Order of two Bloch levels at Γ in an orthorhombic lattice with space group Pmmn

A particle in the infinite continuum has H = −∇² + V, with

V = −0.8 C₁ − 0.6 C₂ − 0.8 C₃
C₁ = cos z
C₂ = sin x sin y
C₃ = sin x sin z

The coordinates are the phases bᵢ·r of the cell's reciprocal basis, so ∇² = ∂x² + 0.75∂y² + 1.25∂z², with energies in units of ħ²b₁²/2m. Reciprocal vectors G = (h, j, l) have integer entries, and |G|² = h² + 0.75j² + 1.25l².

At Bloch vector k = (0, 0, 0), sector A is even under (x, y, z) → (−x + π, y, z) and (x, −y + π, z), and odd under (x + π, −y, −z). Sector B is even under (−x + π, y, z), and odd under (x, −y + π, z) and (x + π, y + π, −z). Bound their lowest levels, E_A and E_B, and Δ = E_B − E_A.

Bounds are rounded outwards (lower ones down, upper ones up). Percentages, and bounds on Δ for this V, come from the printed numbers.

Term by term V ≥ −(0.8×1 + 0.6×1 + 0.8×1) = −2.2, and subdividing the cell proves V ≥ v = −1.74.

Sector A has symmetrized waves of kinetic energy 0.75, 1, 1.25, …, of which nine are needed.

function | kinetic energy t | mean square
f₁ = sin y | 0.75 | 1/2
f₂ = sin x | 1 | 1/2
f₃ = sin z | 1.25 | 1/2
f₄ = sin y cos z | 2 | 1/4
f₅ = sin x cos z | 2.25 | 1/4
f₆ = sin x sin y sin z | 3 | 1/8
f₇ = sin x cos 2y | 4 | 1/4
f₈ = cos 2x sin y | 4.75 | 1/4
f₉ = cos 2x sin z | 5.25 | 1/4

C₁f₁ = f₄
C₂f₁ = (1/2) f₂ − (1/2) f₇
C₃f₁ = f₆
Vf₁ = −0.3 f₂ − 0.8 f₄ − 0.8 f₆ + 0.3 f₇
C₁f₂ = f₅
C₂f₂ = (1/2) f₁ − (1/2) f₈
C₃f₂ = (1/2) f₃ − (1/2) f₉
Vf₂ = −0.3 f₁ − 0.4 f₃ − 0.8 f₅ + 0.3 f₈ + 0.4 f₉

So f₁ has energy θ = 0.75, and squared couplings (after normalization) w₂ = 0.3² = 0.09, w₄ = 0.8²/2 = 0.32, w₆ = 0.8²/4 = 0.16 and w₇ = 0.3²/2 = 0.045. Orthogonal to f₁ and f₂, H ≥ t + v ≥ 1.25 − 1.74 = −0.49. So E = −0.63 is a lower bound if the Schur complement of H − E on f₁ and f₂ is nonnegative. Each other function lowers that by at most the product of its couplings over t + v − E, which leaves 1/2 × [[a, b], [b, c]], with
a = 1.38 − 0.32/0.89 − 0.16/1.89 − 0.045/2.89 ≥ 0.92
c = 1.63 − 0.16/0.14 − 0.32/1.14 − 0.045/3.64 − 0.08/4.14 ≥ 0.174
b = −0.3
As a > 0 and ac ≥ b², E_A ≥ −0.63. From above, f₁ + u f₂ has energy (0.75 − 0.6 u + u²)/(1 + u²), and u = 0.67 gives E_A ≤ 0.56.

Sector B starts at t = 0.75, 2, 3, …, of which seven are needed.

function | t | mean square
g₁ = cos y | 0.75 | 1/2
g₂ = cos y cos z | 2 | 1/4
g₃ = sin x cos y sin z | 3 | 1/8
g₄ = sin x sin 2y | 4 | 1/4
g₅ = sin x sin 2y cos z | 5.25 | 1/8
g₆ = cos y cos 2z | 5.75 | 1/4
g₇ = sin x cos y sin 2z | 6.75 | 1/8

C₁g₁ = g₂
C₂g₁ = (1/2) g₄
C₃g₁ = g₃
Vg₁ = −0.8 g₂ − 0.8 g₃ − 0.3 g₄
C₁g₂ = (1/2) g₁ + (1/2) g₆
C₂g₂ = (1/2) g₅
C₃g₂ = (1/2) g₇
Vg₂ = −0.4 g₁ − 0.3 g₅ − 0.4 g₆ − 0.4 g₇

Here θ = 0.75, and w₂ = 0.8²/2 = 0.32, w₃ = 0.8²/4 = 0.16 and w₄ = 0.3²/2 = 0.045. Keeping g₁ and g₂, with E = 0.348 below 3 − 1.74:
a = 0.402 − 0.16/0.912 − 0.045/1.912 ≥ 0.203
c = 0.826 − 0.0225/3.162 − 0.08/3.662 − 0.04/4.662 ≥ 0.7884
b = −0.4
As a > 0 and ac ≥ b², E_B ≥ 0.348. From above, g₁ + u g₂ has energy (0.75 − 0.8 u + u²)/(1 + 0.5 u²), and u = 0.54 gives E_B ≤ 0.533.

So far −0.212 ≤ Δ ≤ 1.163, which leaves the order open. Now let P project on a sector's n functions of least kinetic energy, listed above or not. Ritz's upper bound ignores the rest. Schur's lower bound keeps the couplings to them, but lowers V to −1.74 among them. Aronszajn's lowers W = V + 1.74 ≥ 0 to WP(PWP)⁻¹PW, and also bounds the second level, which Temple's inequality needs.

sector | n | Ritz (upper) | Schur | Aronszajn | Temple | (upper − best lower)/splitting | time
A | 1 | 0.75 | −0.82 | −0.75 | no bound | 593% | 4 ms
A | 3 | 0.48 | −0.22 | −0.08 | no bound | 221% | 3 ms
A | 7 | 0.228 | 0.190 | 0.194 | 0.004 | 13% | 4 ms
A | 17 | 0.20359 | 0.20265 | 0.20269 | 0.19159 | 0.36% | 6 ms
A | 38 | 0.202831 | 0.202819 | 0.202820 | 0.202583 | 0.0043% | 9 ms
A | 87 | 0.20282116 | 0.20282115 | 0.20282115 | 0.20282088 | 4.0×10⁻⁶% | 24 ms
B | 1 | 0.75 | −0.16 | −0.01 | −4.06 | 301% | 7 ms
B | 3 | 0.477 | 0.444 | 0.445 | 0.424 | 13% | 7 ms
B | 7 | 0.4619 | 0.4532 | 0.4536 | 0.4392 | 3.3% | 6 ms
B | 16 | 0.45584 | 0.45567 | 0.45567 | 0.45503 | 0.067% | 7 ms
B | 36 | 0.45569985 | 0.45569954 | 0.45569954 | 0.45569699 | 0.00012% | 8 ms

Hence 0.25287838 ≤ Δ ≤ 0.25287870, and A is lower. Among all the levels at this k (uncertified), E_A is band 2 and E_B is band 3.

First-order perturbation theory gives Δ = 0, missing the splitting. Second order gives 0.75 − 0.09/0.25 − 0.32/1.25 − 0.16/2.25 − 0.045/3.25 ≈ 0.049 for A, which is provably too low, by about 61% of |Δ|. For B it gives 0.75 − 0.32/1.25 − 0.16/2.25 − 0.045/3.25 ≈ 0.409, which is provably too low, by about 18% of |Δ|.

By Hellmann–Feynman, ⟨C⟩ is a level's slope in that term's amplitude. Every term has mean 0 in f₁ and g₁. The means in the converged states are uncertified, and the last column is proved.

term | mean in state A | in state B | Δ without the term
C₁ | 0.43 | 0.47 | [0.275, 0.276]
C₂ | 0.53 | 0.05 | [−0.000001, 0.000001]
C₃ | 0.27 | 0.15 | [0.198, 0.199]